Raising a lower bound with T1 and T2 operators, a few at a time: 6 electrons in 5 orbitals of the formamidinium ion with its N1–C and C–N3 bonds stretched to 1.80 Å

The formamidinium ion (CH₅N₂⁺, SMILES NC=[NH2+], with its heavy atoms numbered from the left), with its N1–C and C–N3 bonds stretched from 1.30 to 1.80 Å. Bond lengths in Å: N1–H5 1.01. We keep 6 electrons in 5 localized RHF/6-31G orbitals, and freeze the other 18. Filled in the mean field: 1 = σ(N1–H5), 2 = p(N1), 3 = p(N3). Empty: 4 = p(C), 5 = σ*(N1–H5).

Let a_p and b_p remove an up and a down electron from orbital p, and E_pq = a_p†a_q + b_p†b_q. Then H = Σ h_pq E_pq + ½ Σ (pq|rs) (E_pq E_rs − δ_qr E_ps) is defined by these rounded integrals, with h_pq = h_qp and (pq|rs) = (qp|rs) = (rs|pq). Any others are set to zero. That can drop small repulsion integrals. With that and the rounding, this H is only a model of the active space. Energies are in millihartree.
h11 = −3222, h22 = −2629, h33 = −1900, h44 = −1872, h55 = −2032, h15 = −320, h23 = 16, h24 = 230, h34 = −22
(11|11) = 776, (11|22) = 545, (11|33) = 152, (11|44) = 271, (11|55) = 674, (22|22) = 590, (22|33) = 180, (22|44) = 320, (22|55) = 473, (33|33) = 590, (33|44) = 320, (33|55) = 144, (44|44) = 523, (44|55) = 245, (55|55) = 668
(12|12) = 58, (14|14) = 7, (15|15) = 161, (23|23) = 3, (24|24) = 61, (25|25) = 22, (34|34) = 61, (45|45) = 4
(11|15) = 72, (11|23) = −12, (11|24) = −106, (11|34) = 31, (22|15) = 123, (22|23) = −10, (22|24) = −103, (22|34) = 37, (33|15) = 15, (33|23) = −10, (33|24) = 37, (33|34) = −103, (44|15) = 40, (44|23) = 19, (44|24) = 62, (44|34) = 62, (55|15) = −5, (55|23) = −9, (55|24) = −88, (55|34) = 26
(12|13) = −3, (12|14) = −20, (12|25) = 29, (12|35) = −2, (12|45) = −12, (13|25) = −2, (14|25) = −11, (14|45) = 4, (15|23) = −4, (15|24) = −35, (15|34) = 6, (23|24) = 11, (23|34) = 11, (24|34) = 10, (25|45) = −8

E₀ is the lowest energy of this finite-basis H for N↑ = 3 up and N↓ = 3 down electrons. Write u_p = a_p†a_p and d_p = b_p†b_p for the occupations. ⟨H⟩ is linear in the moments, the expectation values of normal-ordered products, which make up the reduced density matrices (RDMs). As H is real, we can take the state to be real, so that a product and its adjoint have the same moment. We also average every state over exchanging up and down, so that ⟨d1⟩ = ⟨u1⟩ and so on. Minimizing ⟨H⟩ over all values of the moments that meet a chosen set of necessary conditions is a semidefinite program, and gives a lower bound (the variational 2-RDM method, or bootstrap).

The N-representability conditions that we impose are:
- Sum rules: ⟨(N↑ − 3)X⟩ = ⟨(N↓ − 3)X⟩ = 0, where X is 1, a_p†a_q or b_p†b_q.
- The square O†O has ⟨O†O⟩ ≥ 0 for every real combination O of the operators in a chosen basis, so that their moment matrix ⟨A†B⟩ is positive semidefinite. It has a block for each way of changing N↑ and N↓, up to exchanging them: a†a (with b†b and 1), a†b, aa, ba, a†a†, a†b†, a and a†. Complete blocks give the P (pair), Q (hole pair) and G (particle–hole) conditions.

For a cubic operator O, the three-body terms cancel in the anticommutator {O†, O} = O†O + OO†, which we take as its square. So ⟨{O†, O}⟩ ≥ 0 is one more condition on the same moments (Erdahl). Cubic operators in the basis get blocks of their own, with entries ⟨{A†, B}⟩. The blocks are a†aa (with b†ba) and b†aa, which if complete give the T2 condition, and aaa and baa, which give T1. As in the T2′ condition, block a†aa can also take linear operators L′ and L″, through ⟨(O + L′)†(O + L′) + (O + L″)(O + L″)†⟩ ≥ 0. We still write this as ⟨{O†, O}⟩, counting L′ and L″ among O's terms and marking them, as in a1′ and a1″.

This H is small enough to diagonalize, so we do that first. To make a trial state, we take the main kets of the exact lowest state, and optimize and round their amplitudes. This trial state, which we don't normalize, gives an upper bound. In its kets, pq creates the singlet pair a_p†b_q† + a_q†b_p†, and pp creates a_p†b_p†.
ψ = 1000|11 22 33⟩ − 88|11 33 44⟩ − 81|11 22 44⟩ − 78|22 33 55⟩ + 60|11 24 33⟩ + 40|11 22 34⟩ + 28|11 23 44⟩ + 15|15 24 33⟩ − 12|11 33 55⟩ − 12|12 33 45⟩ − 7|15 33 44⟩ + 7|22 44 55⟩ − 6|15 22 34⟩ + 6|33 44 55⟩ − 4|22 34 55⟩ − 3|15 22 33⟩ + 3|15 22 44⟩ − 2|23 44 55⟩ − 2|24 33 55⟩
Its energy is U ≈ −10186.841, and its correlation energy, counted from its first ket, is 27. The orbitals hold 1.99, 1.97, 1.98, 0.04 and 0.01 electrons, each rounded separately. By the gap we mean U minus the lower bound, and by a gain or loss a rise or fall of the lower bound. We also use E₀ to judge our progress and decide when to stop.

We start with every linear and quadratic operator in the basis. The bound is then −10187.998.

At each step we look for single operators or small groups that would rule out the current minimizer, and shortlist them, mainly by cheap estimates that use ψ. We try each candidate by solving again, and keep the one that raises the bound most per operator. Those that we show or work through are picked afterwards: the winner, and a sample that favours large gains and violations. Choices are made before rounding, and ties or very near ties are broken arbitrarily. Gains, losses and computed bounds follow from the rounded gaps, so a very small gain or loss shows as zero. Moments, matrix entries, weights and other diagnostics are each rounded from unrounded values, so they can disagree in the last digits, or show as zero when small. Numbers are computed in floating point unless they are called proved. Proved bounds are rounded outwards, and the windows between them come from the printed numbers, as do percentages. By the minimizer we mean the optimal moments, taken near their analytic centre if they aren't unique.

If a square averages to −v at the minimizer, forcing it up to zero should raise the bound by about kv²/2, where k is its stiffness. A new operator often gains more than that, since it allows other squares too. One extra solve gives the stiffness of every square: 1/k = gᵀ(∇²Φ)⁻¹g, where g is the gradient of that average with respect to the independent moments, and Φ = −μ Σ log det is the interior-point solver's barrier, summed over the blocks and scalar inequalities, at the central path's point with μ = gap/200.

Step 1. The gap is 1.157. We try 14 candidates, and show 6.
(a) The minimizer has ⟨u4d5⟩ = 0.005 (0.001 in ψ). For A = b4†a5a1,
⟨{A†, A}⟩ = ⟨u4⟩ + ⟨u1u5⟩ − ⟨u1d4⟩ − ⟨u4d5⟩ = −0.0012
So O = A has ⟨{O†, O}⟩ = −0.0012, against 0.00014 in ψ.
Adding b4†a5a1 would give the enlarged matrix the lowest eigenvalue −0.0012, whose eigenvector's square has stiffness 320000, which suggests a gain of 0.23. It gains 0.291.
(b) The minimizer has ⟨u5⟩ = 0.0081 (0.0073 in ψ) and ⟨a2†b2†b5a5⟩ = −0.024 (−0.012 in ψ; coefficient 44 in ⟨H⟩, counting every term with this moment). For A = b5a5a1 and B = b2a2a1,
⟨{A†, A}⟩ = 1 − ⟨u1⟩ − 2⟨u5⟩ + ⟨u1u5⟩ + ⟨u1d5⟩ + ⟨u5d5⟩ = 0.00028
⟨{A†, B}⟩ = ⟨a2†b2†b5a5⟩ = −0.024, ⟨{B†, B}⟩ = 1 − ⟨u1⟩ − 2⟨u2⟩ + ⟨u1u2⟩ + ⟨u1d2⟩ + ⟨u2d2⟩ = 0.97
So O = A + 0.02B has ⟨{O†, O}⟩ = −0.00029, against 0.000066 in ψ.
Adding b2a2a1 and b5a5a1 would give eigenvalue −0.00030 and stiffness 2400000, so we expect 0.11. They gain 0.071, though neither helps alone.
(c) The minimizer has ⟨u2d5⟩ = 0.0054 (0.0064 in ψ) and ⟨u5⟩ = 0.0081 (0.0073 in ψ). For A = b2a5a1,
⟨{A†, A}⟩ = 1 − ⟨u1⟩ − ⟨u2⟩ − ⟨u5⟩ + ⟨u1u5⟩ + ⟨u1d2⟩ + ⟨u2d5⟩ = −0.0008
So O = A has ⟨{O†, O}⟩ = −0.00080, against 0.00028 in ψ.
Adding b2a5a1 would give eigenvalue −0.00078 and stiffness 420000, so we expect 0.13. It gains 0.129.
Gains from other candidates: b4†b1a5 → 0.002; b2†a4a3 and b4†a3a2 → 0.049; b5a2a1, b1a4a1 and b2a5a1 → 0.258.
We keep b4†a5a1, which takes two electrons from σ(N1–H5) and σ*(N1–H5) and puts one into p(C).

The dual solution is a certificate: it writes ⟨H⟩ as the bound plus nonnegative terms, such as weighted squares. A term's slack is its value in ψ, so the slacks add up to the gap and show where the bound, or ψ, falls short. In a tight certificate, an operator's square can therefore have a large weight only if the operator nearly annihilates ψ. A certificate's split into squares isn't unique, so squares that we quote in different places can come from different splits.

Step 2. The gap is 0.866. We try 15 candidates, and show 8.
Slack in each block or other part of the certificate, leaving out any that rounds to zero: a†a 0.51, a†b 0.07, ba 0.05, a†a† 0.06, a†b† 0.11, b†aa 0.07.
Terms with most slack, taking at most one from each block: the square of a4†a5 + b4†b5 − 0.85 a2†a1 − 0.85 b2†b1 + … with weight 42 has 0.28; the square of b4†a5a1 with weight 523 has 0.07.
(a) The minimizer has ⟨u4d5⟩ = 0.0041 (0.0010 in ψ). For A = b4†a5a1 and B = b5†a4a1,
⟨{A†, A}⟩ = ⟨u4⟩ + ⟨u1u5⟩ − ⟨u1d4⟩ − ⟨u4d5⟩ = 0
⟨{A†, B}⟩ = −⟨a4†b4†b5a5⟩ = −0.0020, ⟨{B†, B}⟩ = ⟨u5⟩ + ⟨u1u4⟩ − ⟨u1d5⟩ − ⟨u4d5⟩ = 0.022
So O = A + 0.1B has ⟨{O†, O}⟩ = −0.00018, against 0.00020 in ψ.
Adding b5†a4a1 would give eigenvalue −0.00018 and stiffness 2200000, so we expect 0.036. It gains 0.054.
(b) The minimizer has ⟨u4d5⟩ = 0.0041 (0.0010 in ψ). For A = b4†a5a1 and B = b5†a5a4,
⟨{A†, A}⟩ = ⟨u4⟩ + ⟨u1u5⟩ − ⟨u1d4⟩ − ⟨u4d5⟩ = 0
⟨{A†, B}⟩ = −⟨a1†b5†b4a4⟩ = 0.000043, ⟨{B†, B}⟩ = ⟨u5⟩ + ⟨u4u5⟩ − ⟨u4d5⟩ − ⟨u5d5⟩ = 0.00002
So O = A − 0.8B has ⟨{O†, O}⟩ = −0.000056, against 0.00037 in ψ.
Adding b5†a5a4 would give eigenvalue −0.000035 and stiffness 110000, so we expect less than 0.001. It gains 0.000.
Gains from other candidates: b1†a2a1 → 0.037; b1†a2a1, b4†a4a2 and b5†a5a2 → 0.041; b2†a5a1 → 0.024; b3†a5a1 → 0.012; b5†a5a2 → 0.038; b2a2a1 and b5a5a1 → 0.053.
We keep b5†a4a1, which takes two electrons from σ(N1–H5) and p(C) and puts one into σ*(N1–H5).

Step 3. The gap is 0.812. We try 18 candidates, and show 5.
Gains from some candidates: b1†a5a1 and b2†a4a1 → 0.055; b1†a5a4 → 0.014; b5†a5a2 → 0.009; b2a2a1 and b5a5a1 → 0.036; b4a5a1 and b1a5a4 → 0.021.
A larger group can help where its members can't. So when progress is slow, we may also add many of a block's operators at once, and repeatedly drop those that the certificate needs least. Of the groups along the way that are small enough for one step (never over 14) and keep over 15% of the gain that the pruning starts with, we take the one that gains most per operator. Blocks that are hardly violated or lack fewer than four operators are left out. A dash means that the operators added gain too little to be worth pruning, or that pruning left no such group. In block a†aa the pruning starts from only 64 of the missing operators.
block | lowest eigenvalue if complete | missing operators | gain from all | group left by pruning | its gain | per operator
a†aa | −0.0035 | 185 | 0.781 | u1a5, d1a5, b2†b1a4, b4†b1a4, d5a5, a5′ | 0.081 | 0.014
b†aa | −0.0015 | 48 | 0.682 | b1†a4a1, b1†a5a1, b1†a5a2, b1†a5a3, b2†a4a1, b2†a5a1, b2†a4a2, b2†a4a3, b3†a5a1, b3†a4a2, b4†a3a2, b5†a2a1, b5†a3a1, b5†a5a4 | 0.421 | 0.030
baa | −0.0013 | 50 | 0.554 | b2a2a1, b5a2a1, b1a4a1, b2a5a1, b4a5a1, b5a5a1, b2a3a2, b3a3a2, b4a3a2, b4a4a2, b1a5a2, b5a5a2, b4a4a3, b1a5a4 | 0.345 | 0.025
We keep b1†a4a1, b1†a5a1, b1†a5a2, b1†a5a3, b2†a4a1, b2†a5a1, b2†a4a2, b2†a4a3, b3†a5a1, b3†a4a2, b4†a3a2, b5†a2a1, b5†a3a1 and b5†a5a4.

Step 4. The gap is 0.391. We try 29 candidates.
Terms with most slack: the square of a1†a5 + b1†b5 − 0.18 a2†a4 − 0.18 b2†b4 + … with weight 486 has 0.07; the square of b4†a5a1 − 0.41 b2†a4a3 − 0.32 b2†a4a2 + 0.3 b1†a4a1 + … with weight 319 has 0.06.
As a check, we then solve for each operator not yet in block b†aa, with these gains: b1†a2a1 → 0.007; b1†a3a1 → 0.004; b1†a3a2 → 0.000; b1†a4a2 → 0.001; b1†a4a3 → 0.000; b1†a5a4 → 0.024; b2†a2a1 → 0.000; b2†a3a1 → 0.001; b2†a3a2 → 0.020; b2†a5a2 → 0.001; b2†a5a3 → 0.000; b2†a5a4 → 0.000; b3†a2a1 → 0.000; b3†a3a1 → 0.003; b3†a4a1 → 0.002; b3†a3a2 → 0.012; b3†a5a2 → 0.000; b3†a4a3 → 0.001; b3†a5a3 → 0.000; b3†a5a4 → 0.000; b4†a2a1 → 0.004; b4†a3a1 → 0.005; b4†a4a1 → 0.003; b4†a4a2 → 0.009; b4†a5a2 → 0.000; b4†a4a3 → 0.020; b4†a5a3 → 0.000; b4†a5a4 → 0.000; b5†a5a1 → 0.006; b5†a3a2 → 0.000; b5†a4a2 → 0.000; b5†a5a2 → 0.013; b5†a4a3 → 0.000; b5†a5a3 → 0.008.
The best of these is also the best of our candidates. We keep b1†a5a4, which takes two electrons from p(C) and σ*(N1–H5) and puts one into σ(N1–H5).

Step 5. The gap is 0.367. We try 28 candidates, and show 10.
(a) The minimizer has ⟨u4d5⟩ = 0.0040 (0.0010 in ψ) and ⟨a3†b5†b3a5⟩ = −0.0005 (0.0000 in ψ; coefficient 0 in ⟨H⟩). For A = b3†a4a3, B = b5†a5a4 and C = b4†a3a2,
⟨{A†, A}⟩ = ⟨u3⟩ + ⟨u3u4⟩ − ⟨u3d3⟩ − ⟨u3d4⟩ = 0.00086
⟨{A†, B}⟩ = ⟨a3†b5†b3a5⟩ = −0.00052, ⟨{B†, B}⟩ = ⟨u5⟩ + ⟨u4u5⟩ − ⟨u4d5⟩ − ⟨u5d5⟩ = 0.00043
⟨{A†, C}⟩ = ⟨a2†b3†b4a4⟩ = −0.0263, ⟨{B†, C}⟩ = 0, ⟨{C†, C}⟩ = ⟨u4⟩ + ⟨u2u3⟩ − ⟨u2d4⟩ − ⟨u3d4⟩ = 0.97
So O = A + 0.8B + 0.03C has ⟨{O†, O}⟩ = −0.00040, against 0.00037 in ψ.
Adding b3†a4a3 would give eigenvalue −0.00040 and stiffness 18000, so we expect 0.001. It gains 0.001.
(b) The minimizer has ⟨u4d5⟩ = 0.0040 (0.0010 in ψ). For A = b4†a5a1, B = b5†a5a2 and C = b1†a5a4,
⟨{A†, A}⟩ = ⟨u4⟩ + ⟨u1u5⟩ − ⟨u1d4⟩ − ⟨u4d5⟩ = 0.00008
⟨{A†, B}⟩ = −⟨a1†b5†b4a2⟩ = −0.00047, ⟨{B†, B}⟩ = ⟨u5⟩ + ⟨u2u5⟩ − ⟨u2d5⟩ − ⟨u5d5⟩ = 0.00177
⟨{A†, C}⟩ = −⟨a1†b1†b4a4⟩ = 0.0020, ⟨{B†, C}⟩ = −⟨a1†b2†b4a5⟩ = −0.029, ⟨{C†, C}⟩ = ⟨u1⟩ − ⟨u1d4⟩ − ⟨u1d5⟩ + ⟨u4u5⟩ = 0.98
So O = A + 0.4B + 0.01C has ⟨{O†, O}⟩ = −0.00011, against 0.000027 in ψ.
Adding b5†a5a2 would give eigenvalue −0.00017 and stiffness 410000, so we expect 0.006. It gains 0.020.
(c) The minimizer has ⟨u5⟩ = 0.0079 (0.0073 in ψ). For A = b5a5a1 and B = b2a2a1,
⟨{A†, A}⟩ = 1 − ⟨u1⟩ − 2⟨u5⟩ + ⟨u1u5⟩ + ⟨u1d5⟩ + ⟨u5d5⟩ = −0.00001
⟨{A†, B}⟩ = ⟨a2†b2†b5a5⟩ = −0.014, ⟨{B†, B}⟩ = 1 − ⟨u1⟩ − 2⟨u2⟩ + ⟨u1u2⟩ + ⟨u1d2⟩ + ⟨u2d2⟩ = 0.98
So O = A + 0.01B has ⟨{O†, O}⟩ = −0.00019, against 0.000005 in ψ.
Adding b2a2a1 and b5a5a1 would give eigenvalue −0.00020 and stiffness 2700000, so we expect 0.054. They gain 0.054, and separately they gain 0.000 and 0.000.
Gains from other candidates: b1†a3a1 → 0.004; b2†a3a2 → 0.018; b4†a4a1 → 0.005; b4†a4a2 → 0.004; b4†a4a3 → 0.017; b5†a5a1 → 0.005; b3a3a1, b4a4a1 and b5a5a1 → 0.022.
We keep b2a2a1 and b5a5a1.

Step 6. The gap is 0.313. We try 30 candidates, and show 9.
(a) The minimizer has ⟨u2d4⟩ = 0.01350 (0.01320 in ψ). For A = b2†a4a3, B = b4†a4a3, C = b4†a3a2 and D = b5†a3a1,
⟨{A†, A}⟩ = ⟨u2⟩ − ⟨u2d3⟩ − ⟨u2d4⟩ + ⟨u3u4⟩ = 0.007676
⟨{A†, B}⟩ = ⟨a2†a4⟩ − ⟨d3a2†a4⟩ − ⟨d4a2†a4⟩ = 0.00555, ⟨{B†, B}⟩ = ⟨u4⟩ + ⟨u3u4⟩ − ⟨u3d4⟩ − ⟨u4d4⟩ = 0.00457
⟨{A†, C}⟩ = ⟨a2†b2†b4a4⟩ = −0.08551, ⟨{B†, C}⟩ = −⟨u3a2†a4⟩ + ⟨d4a2†a4⟩ = −0.0582, ⟨{C†, C}⟩ = ⟨u4⟩ + ⟨u2u3⟩ − ⟨u2d4⟩ − ⟨u3d4⟩ = 0.972
⟨{A†, D}⟩ = ⟨a1†b2†b5a4⟩ = 0.0111, ⟨{B†, D}⟩ = ⟨a1†b4†b5a4⟩ = 0.001, ⟨{C†, D}⟩ = −⟨a1†b4†b5a2⟩ = −0.002, ⟨{D†, D}⟩ = ⟨u5⟩ + ⟨u1u3⟩ − ⟨u1d5⟩ − ⟨u3d5⟩ = 0.99
So O = A − 0.35B + 0.07C − 0.01D has ⟨{O†, O}⟩ = −0.00012, against 0.000047 in ψ.
Adding b4†a4a3 would give eigenvalue −0.00019 and stiffness 470000, so we expect 0.008. It gains 0.028.
(b) The minimizer has ⟨u5⟩ = 0.0077 (0.0073 in ψ) and ⟨d1a1†a5⟩ = −0.0001 (−0.0006 in ψ; coefficient 288 in ⟨H⟩). For A = b5a5a1, B = b1a5a1 and C = b2a2a1,
⟨{A†, A}⟩ = 1 − ⟨u1⟩ − 2⟨u5⟩ + ⟨u1u5⟩ + ⟨u1d5⟩ + ⟨u5d5⟩ = 0.000177
⟨{A†, B}⟩ = −⟨a1†a5⟩ + ⟨d1a1†a5⟩ + ⟨d5a1†a5⟩ = 0.000125, ⟨{B†, B}⟩ = 1 − 2⟨u1⟩ − ⟨u5⟩ + ⟨u1u5⟩ + ⟨u1d1⟩ + ⟨u1d5⟩ = 0.00026
⟨{A†, C}⟩ = ⟨a2†b2†b5a5⟩ = −0.0132, ⟨{B†, C}⟩ = ⟨a1†b5†b2a2⟩ = −0.0001, ⟨{C†, C}⟩ = 1 − ⟨u1⟩ − 2⟨u2⟩ + ⟨u1u2⟩ + ⟨u1d2⟩ + ⟨u2d2⟩ = 0.98
So O = A − 0.4B + 0.013C has ⟨{O†, O}⟩ = −0.000058, against 0.000025 in ψ.
Adding b1a5a1 would give eigenvalue −0.000050 and stiffness 10000000, so we expect 0.013. It gains 0.017.
Gains from other candidates: b1†a3a1 → 0.001; b2†a3a2 → 0.020; b3†a4a3 → 0.000; b4†a2a1 → 0.003; b5†a5a2 → 0.013; b5†a5a3 → 0.005; b4a2a1 → 0.004.
We keep b4†a4a3, which takes two electrons from p(N3) and p(C) and puts one into p(C).

Step 7. The gap is 0.285. We try 31 candidates, and show 7.
(a) The minimizer has ⟨u5⟩ = 0.00761 (0.00734 in ψ) and ⟨d1a1†a5⟩ = −0.0001 (−0.0006 in ψ; coefficient 288 in ⟨H⟩). For A = b5a5a1, B = b1a5a1 and C = b2a2a1,
⟨{A†, A}⟩ = 1 − ⟨u1⟩ − 2⟨u5⟩ + ⟨u1u5⟩ + ⟨u1d5⟩ + ⟨u5d5⟩ = 0.000165
⟨{A†, B}⟩ = −⟨a1†a5⟩ + ⟨d1a1†a5⟩ + ⟨d5a1†a5⟩ = 0.000103, ⟨{B†, B}⟩ = 1 − 2⟨u1⟩ − ⟨u5⟩ + ⟨u1u5⟩ + ⟨u1d1⟩ + ⟨u1d5⟩ = 0.00020
⟨{A†, C}⟩ = ⟨a2†b2†b5a5⟩ = −0.0127, ⟨{B†, C}⟩ = ⟨a1†b5†b2a2⟩ = −0.0002, ⟨{C†, C}⟩ = 1 − ⟨u1⟩ − 2⟨u2⟩ + ⟨u1u2⟩ + ⟨u1d2⟩ + ⟨u2d2⟩ = 0.98
So O = A − 0.4B + 0.01C has ⟨{O†, O}⟩ = −0.000040, against 0.000027 in ψ.
Adding b1a5a1 would give eigenvalue −0.000042 and stiffness 11000000, so we expect 0.010. It gains 0.015.
(b) The minimizer has ⟨u4d5⟩ = 0.0039 (0.0010 in ψ). For A = b4†a5a1, B = b3†a5a1, C = b5†a5a2 and D = b1†a5a4,
⟨{A†, A}⟩ = ⟨u4⟩ + ⟨u1u5⟩ − ⟨u1d4⟩ − ⟨u4d5⟩ = 0.00013
⟨{A†, B}⟩ = ⟨a3†a4⟩ − ⟨d1a3†a4⟩ − ⟨d5a3†a4⟩ = −0.00002, ⟨{B†, B}⟩ = ⟨u3⟩ + ⟨u1u5⟩ − ⟨u1d3⟩ − ⟨u3d5⟩ = 0.00008
⟨{A†, C}⟩ = −⟨a1†b5†b4a2⟩ = −0.00047, ⟨{B†, C}⟩ = −⟨a1†b5†b3a2⟩ = −0.00018, ⟨{C†, C}⟩ = ⟨u5⟩ + ⟨u2u5⟩ − ⟨u2d5⟩ − ⟨u5d5⟩ = 0.00139
⟨{A†, D}⟩ = −⟨a1†b1†b4a4⟩ = 0.0038, ⟨{B†, D}⟩ = −⟨a1†b1†b4a3⟩ = 0.000, ⟨{C†, D}⟩ = −⟨a1†b2†b4a5⟩ = −0.028, ⟨{D†, D}⟩ = ⟨u1⟩ − ⟨u1d4⟩ − ⟨u1d5⟩ + ⟨u4u5⟩ = 0.98
So O = A + 0.6B + 0.6C + 0.01D has ⟨{O†, O}⟩ = −0.00022, against 0.00016 in ψ.
Adding b5†a5a2 would give eigenvalue −0.00035 and stiffness 200000, so we expect 0.012. It gains 0.018.
Gains from other candidates: b3†a4a3 → 0.006; b4†a3a1 → 0.002; b4†a4a1 → 0.002; b5†a5a1 → 0.003; b4a2a1, b3a4a1 and b3a5a2 → 0.008.
We keep b5†a5a2, which takes two electrons from p(N1) and σ*(N1–H5) and puts one into σ*(N1–H5).

Step 8. The gap is 0.267. We try 25 candidates, and show 12.
Slack by part: a†a 0.126, a†b 0.014, ba 0.003, a†a† 0.011, a†b† 0.040, b†aa 0.071, baa 0.002.
Terms with most slack: the square of a1†a5 + b1†b5 − 0.22 a2†a4 − 0.24 + … with weight 441 has 0.07; the square of b2†a4a3 − 0.78 b5†a5a4 − 0.64 b2†a5a1 − 0.61 b3†a4a2 + … with weight 147 has 0.029.
(a) For A = b1†a2a1, B = b3†a5a1 and C = b5†a5a2,
⟨{A†, A}⟩ = ⟨u1⟩ + ⟨u1u2⟩ − ⟨u1d1⟩ − ⟨u1d2⟩ = 0.000438
⟨{A†, B}⟩ = −⟨a1†b5†b2a3⟩ = 0.000065, ⟨{B†, B}⟩ = ⟨u3⟩ + ⟨u1u5⟩ − ⟨u1d3⟩ − ⟨u3d5⟩ = 0.00010
⟨{A†, C}⟩ = ⟨a1†b5†b1a5⟩ = 0.000887, ⟨{B†, C}⟩ = −⟨a1†b5†b3a2⟩ = 0.00000, ⟨{C†, C}⟩ = ⟨u5⟩ + ⟨u2u5⟩ − ⟨u2d5⟩ − ⟨u5d5⟩ = 0.00173
So O = A − 0.5B − 0.5C has ⟨{O†, O}⟩ = −0.000057, against 0.000073 in ψ.
Adding b1†a2a1 would give eigenvalue −0.00013 and stiffness 550000, so we expect 0.005. It gains 0.011.
(b) The minimizer has ⟨u5⟩ = 0.00758 (0.00734 in ψ) and ⟨d1a1†a5⟩ = −0.0001 (−0.0006 in ψ; coefficient 288 in ⟨H⟩). For A = b5a5a1, B = b1a5a1 and C = b2a2a1,
⟨{A†, A}⟩ = 1 − ⟨u1⟩ − 2⟨u5⟩ + ⟨u1u5⟩ + ⟨u1d5⟩ + ⟨u5d5⟩ = 0.000168
⟨{A†, B}⟩ = −⟨a1†a5⟩ + ⟨d1a1†a5⟩ + ⟨d5a1†a5⟩ = 0.000099, ⟨{B†, B}⟩ = 1 − 2⟨u1⟩ − ⟨u5⟩ + ⟨u1u5⟩ + ⟨u1d1⟩ + ⟨u1d5⟩ = 0.00022
⟨{A†, C}⟩ = ⟨a2†b2†b5a5⟩ = −0.0128, ⟨{B†, C}⟩ = ⟨a1†b5†b2a2⟩ = −0.0001, ⟨{C†, C}⟩ = 1 − ⟨u1⟩ − 2⟨u2⟩ + ⟨u1u2⟩ + ⟨u1d2⟩ + ⟨u2d2⟩ = 0.98
So O = A − 0.4B + 0.013C has ⟨{O†, O}⟩ = −0.000042, against 0.000025 in ψ.
Adding b1a5a1 would give eigenvalue −0.000038 and stiffness 12000000, so we expect 0.009. It gains 0.014.
Gains from other candidates: b2†a3a2 → 0.010; b3†a3a1 → 0.001; b3†a4a1 → 0.002; b3†a3a2 → 0.011; b4†a2a1 → 0.002; b4†a4a2 → 0.003; b4†a5a2 and b5†a5a1 → 0.008; b5†a5a3 → 0.005; b1a5a1 and b2a5a2 → 0.020; b1a5a1, b2a5a2 and b2a5a4 → 0.025.
We keep b1a5a1, which takes three electrons from σ(N1–H5) and σ*(N1–H5). Since b1a5a1 takes an electron from the nearly empty σ*(N1–H5), and its adjoint puts an electron into the nearly full σ(N1–H5), both nearly annihilate ψ, and its square averages to only 0.0001 there. The new certificate has b1a5a1 in the square of b5a5a1 − 0.24 b1a5a1 + …, with weight 607.

Step 9. The gap is 0.253. We try 25 candidates, and show 9.
add | lowest eigenvector of the enlarged matrix | eigenvalue −v | eigenvector's square in ψ | k | kv²/2 | gain
b2†a3a2 | 0.6 b2†a4a3 − 0.4 b5†a5a4 − 0.4 b1†a4a1 − 0.3 b2†a3a2 + … | −0.000045 | 0.000037 | 4500000 | 0.005 | 0.009
b1†a2a1 | 0.7 b1†a2a1 + 0.4 b3†a4a2 − 0.3 b3†a5a1 + 0.2 b1†a5a3 + … | −0.00011 | 0.000061 | 620000 | 0.004 | 0.009
b3†a3a2 | 0.5 b3†a3a2 − 0.5 b3†a4a2 + 0.3 b4†a5a1 + 0.3 b2†a4a3 + … | −0.000048 | 0.000076 | 550000 | 0.001 | 0.009
b4†a2a1 | b1†a5a1 + 0.2 b2†a4a1 − 0.007 b4†a2a1 | −0.000019 | 0.000059 | 6500000 | 0.001 | 0.002
b4†a3a1 | b1†a5a1 + 0.2 b2†a4a1 − 0.005 b4†a3a1 | −0.000022 | 0.000014 | 6600000 | 0.002 | 0.002
b4†a4a2 | 0.6 b4†a4a2 − 0.4 b1†a4a1 − 0.3 b5†a5a2 − 0.3 b4†a5a1 + … | −0.000070 | 0.000084 | 240000 | 0.001 | 0.004
b2a5a2 | 0.9 b5a5a1 − 0.5 b1a5a1 + 0.05 b2a5a2 + … | −0.000017 | 0.000026 | 25000000 | 0.004 | 0.006
b2a5a2, b2a5a4 | 0.8 b5a5a1 − 0.6 b1a5a1 + 0.09 b2a5a2 − 0.08 b2a5a4 + … | −0.000035 | 0.000017 | 11000000 | 0.007 | 0.011
b2a5a2, b2a5a4, b3a5a4 | 0.8 b5a5a1 − 0.6 b1a5a1 + 0.1 b2a5a2 − 0.08 b2a5a4 + … | −0.000039 | 0.000016 | 8700000 | 0.007 | 0.012
We keep b2†a3a2, which takes two electrons from p(N1) and p(N3) and puts one into p(N1).

In tables, O combines the new operators, and perhaps some already in the basis, so that its square has a negative average at the minimizer.

Steps 10 and 11, showing only what we keep:
step | gap | add | O | ⟨{O†, O}⟩ | in ψ | gain
10 | 0.244 | b1†a3a1 | b2†a4a3 − 0.3 b4†a4a3 − 0.2 b1†a3a1 − 0.2 b2†a3a2 + 0.056 b4†a3a2 − 0.01 b5†a3a1 | −0.000036 | 0.000033 | 0.013
11 | 0.231 | b1†a2a1 | b1†a2a1 + 0.9 b2†a4a2 − 0.5 b5†a5a2 + 0.3 b1†a4a1 − 0.02 b4†a3a2 | −0.000080 | 0.000076 | 0.013

Step 12. The gap is 0.218. We try 37 candidates, and show 5.
Gains from some candidates: b3†a3a2 → 0.004; b3†a4a3 → 0.004; b4†a4a1 and b4†a5a4 → 0.002; b4†a4a2 → 0.005; b2a5a2 and b2a5a4 → 0.010.
We again add many operators at once and prune them. In block a†aa the pruning starts from only 64 of the missing operators.
block | lowest eigenvalue if complete | missing operators | gain from all | group left by pruning | its gain | per operator
a†aa | −0.0035 | 185 | 0.187 | u1a4, a1†a5a2, u3a4, b2†b3a4, b2†b4a4, d3a3, d3a4, b3†b4a4, b4†b2a3, b4†b3a3, a3′, a4′, a4″ | 0.026 | 0.0020
b†aa | −0.00089 | 28 | 0.105 | b2†a5a2, b2†a5a4, b3†a5a2, b3†a5a3, b3†a5a4, b4†a3a1, b4†a5a3, b4†a5a4 | 0.057 | 0.0071
baa | −0.00069 | 47 | 0.062 | b4a2a1, b4a4a1, b2a5a2, b4a5a4 | 0.015 | 0.0038
We keep b2†a5a2, b2†a5a4, b3†a5a2, b3†a5a3, b3†a5a4, b4†a3a1, b4†a5a3 and b4†a5a4.

At step 9 we also tried adding many operators at once and pruning them, but got no better small group. With 33 operators added, the bound is −10187.002 and the gap is 0.161. We stop here to keep the program small.

To judge what completing one block would gain, we can add up kv²/2 over the negative eigenvectors that it would have at the last minimizer:
block | lowest eigenvalue | Σ kv²/2 | gain
a†aa | −0.0014 | 0.32 | 0.130
b†aa | −0.00069 | 0.058 | 0.048
aaa | 0 | 0 | 0.000
baa | −0.00059 | 0.021 | 0.038
Completing every cubic block would leave a gap of 0.030.

To see which of the first 11 choices still matter, we take each out of the final basis in turn:
operators | gain when added | loss if removed now
b4†a5a1 | 0.291 | 0.029
b5†a4a1 | 0.054 | 0.016
b1†a4a1, b1†a5a1, b1†a5a2, b1†a5a3, b2†a4a1, b2†a5a1, b2†a4a2, b2†a4a3, b3†a5a1, b3†a4a2, b4†a3a2, b5†a2a1, b5†a3a1, b5†a5a4 | 0.421 | 0.561
b1†a5a4 | 0.024 | 0.017
b2a2a1, b5a5a1 | 0.054 | 0.029
b4†a4a3 | 0.028 | 0.011
b5†a5a2 | 0.018 | 0.005
b1a5a1 | 0.014 | 0.006
b2†a3a2 | 0.009 | 0.023
b1†a3a1 | 0.013 | 0.010
b1†a2a1 | 0.013 | 0.022

Call an orbital full if it holds over 1.5 electrons in ψ, empty if under 0.5, and otherwise half-full. This is what the bound loses when a whole class of operators is taken out of the basis, leaving aside the constant and any linear operators:
takes electrons from | puts them into | operators | loss
full, full | full | 3 | 0.045
empty, full | full | 13 | 0.527
empty, empty | full | 3 | 0.073
full, full | empty | 4 | 0.139
empty, full | empty | 5 | 0.157
empty, empty | empty | 2 | 0.081
full, full, full | – | 1 | 0.029
empty, full, full | – | 1 | 0.006
empty, empty, full | – | 1 | 0.029

The sum-of-squares certificate for the conditions that we chose, rounded to rational numbers and verified in exact arithmetic, proves E₀ ≥ −10187.002. These are some of its main squares:
weight | operator | slack
531 | a1†a5 + 0.81 b1†b5 − 0.15 a2†a4 − 0.1 d3 + … | 0.057
688 | b2†a4a3 − 0.44 b4†a5a1 − 0.25 b2†a3a2 − 0.14 b4†a4a3 + … | 0.005
402 | b2†a5a1 + 0.31 b4†a5a1 + 0.29 b2†a4a2 − 0.21 b1†a4a1 + … | 0.011
272 | b5†a5a4 − 0.66 b1†a4a1 + 0.24 b3†a4a2 − 0.21 b1†a2a1 + … | 0.001
148 | b2†a5a2 + 0.65 b3†a5a3 − 0.5 b4†a5a4 − 0.45 b2†a4a1 + … | 0.015
113 | b4†a5a1 + 0.65 b3†a5a1 − 0.59 b3†a4a2 + 0.44 b5†a5a2 + … | 0.003
Since b4†a5a1 takes an electron from the nearly empty σ*(N1–H5), and its adjoint puts an electron into the nearly full σ(N1–H5), both nearly annihilate ψ, and its square averages to only 0.0001 there.

With the trial state, we have proved −10187.002 ≤ E₀ ≤ −10186.840, a window of 0.162, or 0.60% of ψ's correlation energy. Our earlier diagonalization gave E₀ ≈ −10186.861, so the lower bound is off by 0.141 and the upper by 0.021.